Sum-rule bounds on the Van Vleck susceptibility of GaH₃

GaH₃ is trigonal planar, in the yz plane with one bond along z. It has Ga–H = 1.57 Å. Ĥ is the Coulomb Hamiltonian of 6 electrons (28 more are frozen) in 6 orbitals: 5a₁′² 4e′⁴ of Hartree–Fock (RHF) in aug-cc-pVDZ, and the 3 virtual combinations spanning their coupled response to a magnetic field along z. Its rounded integrals define a finite-basis problem, not the continuum one. Energies are in Eh, with totals counted from E(RHF) = −1924.929 Eh. The Fock levels are 5a₁′ −0.599 (57% on Ga), 4e′ −0.427 (60% on H), v₁ 0.094, v₂ 0.216 and v₃ 0.845. Percentages are uncertified weights of orbitals on sets of like atoms and, below, of vectors in excitations i → a of the RHF determinant (only the largest are listed).

ψ is the lowest of 52 ¹A₁ states (in C₂v). An excited state n, at ω above it, has strength s = |⟨n|L_z|ψ⟩|², with the electrons' angular momentum taken about the centre of nuclear charge. Bound ξ_zz = ½Σs/ω in atomic units, from the sums m_k = Σsωᵏ, which are expectation values in ψ, and a sharp floor under ω. Bounds are rounded outwards. Widths are taken from the printed bounds; other table entries, intermediate steps and diagnostics use unrounded values.

L_z takes ψ into 43 excited ¹A₂ states, as 63% 4e′ → v₁, 13% 5a₁′ → v₃ and 11% 4e′ → v₃. The lowest (98% 4e′ → v₁) has ω ≥ Δ = 0.275. Both ψ and Δ come from an untimed diagonalization, and are then verified. The sums are m₀ = 4.01138, m₁ = 1.91894, m₂ = 1.40654 and m₃ = 1.36087. Putting every ω at Δ gives Unsöld's ξ_zz ≤ ½m₀/Δ = 2.0057/0.275 ≈ 7.30. The mean is a₁ = m₁/m₀ = 0.47837, so by convexity ξ_zz ≥ 2.0057/0.47837 ≈ 4.19. With the variance b₁² = m₂/m₀ − a₁² ≈ 0.12179, the worst case is a 2×2 matrix with elements a₁, b₁ and a* that has one level at Δ. That needs a* = 0.275 + 0.12179/(0.47837 − 0.275) ≈ 0.8739, so ξ_zz ≤ 2.0057/(0.47837 − 0.12179/0.8739) ≈ 5.92. From m₃ the true element is a₂ ≈ 0.9299, and 2.0057/(0.47837 − 0.12179/0.9299) ≈ 5.773 is a lower bound again. In general the sums through m_2k fix k Lanczos steps, and ξ_zz = ½m₀/(a₁ − b₁²/(a₂ − b₂²/…)). As the derivatives of 1/ω alternate in sign, this is too low when cut off after a_k (Gauss), and too high when closed by the a* that puts a pole at Δ (Radau):
k | a_k | b_k | a* | ξ_zz ≥ | ≤ | width/middle
1 | 0.4784 | 0.3490 | 0.8739 | 4.19 | 5.92 | 34%
2 | 0.9299 | 0.1426 | 0.6380 | 5.773 | 5.852 | 1.4%
3 | 0.8366 | 0.3674 | 0.9542 | 5.832 | 5.846 | 0.24%
4 | 1.466 | 0.8043 | 1.539 | 5.8401 | 5.8438 | 0.063%
5 | 1.989 | 0.4401 | 0.7057 | 5.84266 | 5.84325 | 0.010%

The 5 steps take 0.6 ms. At k = 2, Gauss puts the rounded strengths 3.095 at 0.288 and 0.916 at 1.120, and Radau 2.882 at 0.275, 0.327 at 0.621 and 0.803 at 1.151. The uncertified spectrum's main lines are 2.86 at 0.276 (98% 4e′ → v₁), 0.133 at 0.446 (98% 4e′ → v₂) and 0.539 at 1.062 (97% 4e′ → v₃). Radau's pole at Δ gives 90% of its bound, and the real level 89% of ξ_zz. The upper side has 11% of the unrounded slack.

For comparison, coupled Hartree–Fock with all electrons and all of aug-cc-pVDZ gives ξ_zz = 6.15 (uncertified). Adding the diamagnetic term −¼⟨Σ(x² + y²)⟩ = −10.35667 of all electrons to the last row puts the magnetizability along z, in this space and about this origin, in [−4.515, −4.513].

Changing Ga–H from 1.57 Å, with new orbitals:
Ga–H | Δ | m₀ | a₁ | b₁ | ξ_zz at k = 1 | at k = 5
1.40 Å | 0.281 | 3.653 | 0.5004 | 0.389 | [3.65, 5.31] | [5.22849, 5.22914]
1.80 Å | 0.264 | 4.503 | 0.4471 | 0.308 | [5.03, 6.91] | [6.84087, 6.84126]
2.10 Å | 0.249 | 5.188 | 0.4146 | 0.275 | [6.25, 8.45] | [8.36375, 8.36431]
2.50 Å | 0.238 | 6.263 | 0.3835 | 0.248 | [8.16, 10.79] | [10.7022, 10.7029]

So ξ_zz rises at each step from 1.40 Å to 2.50 Å.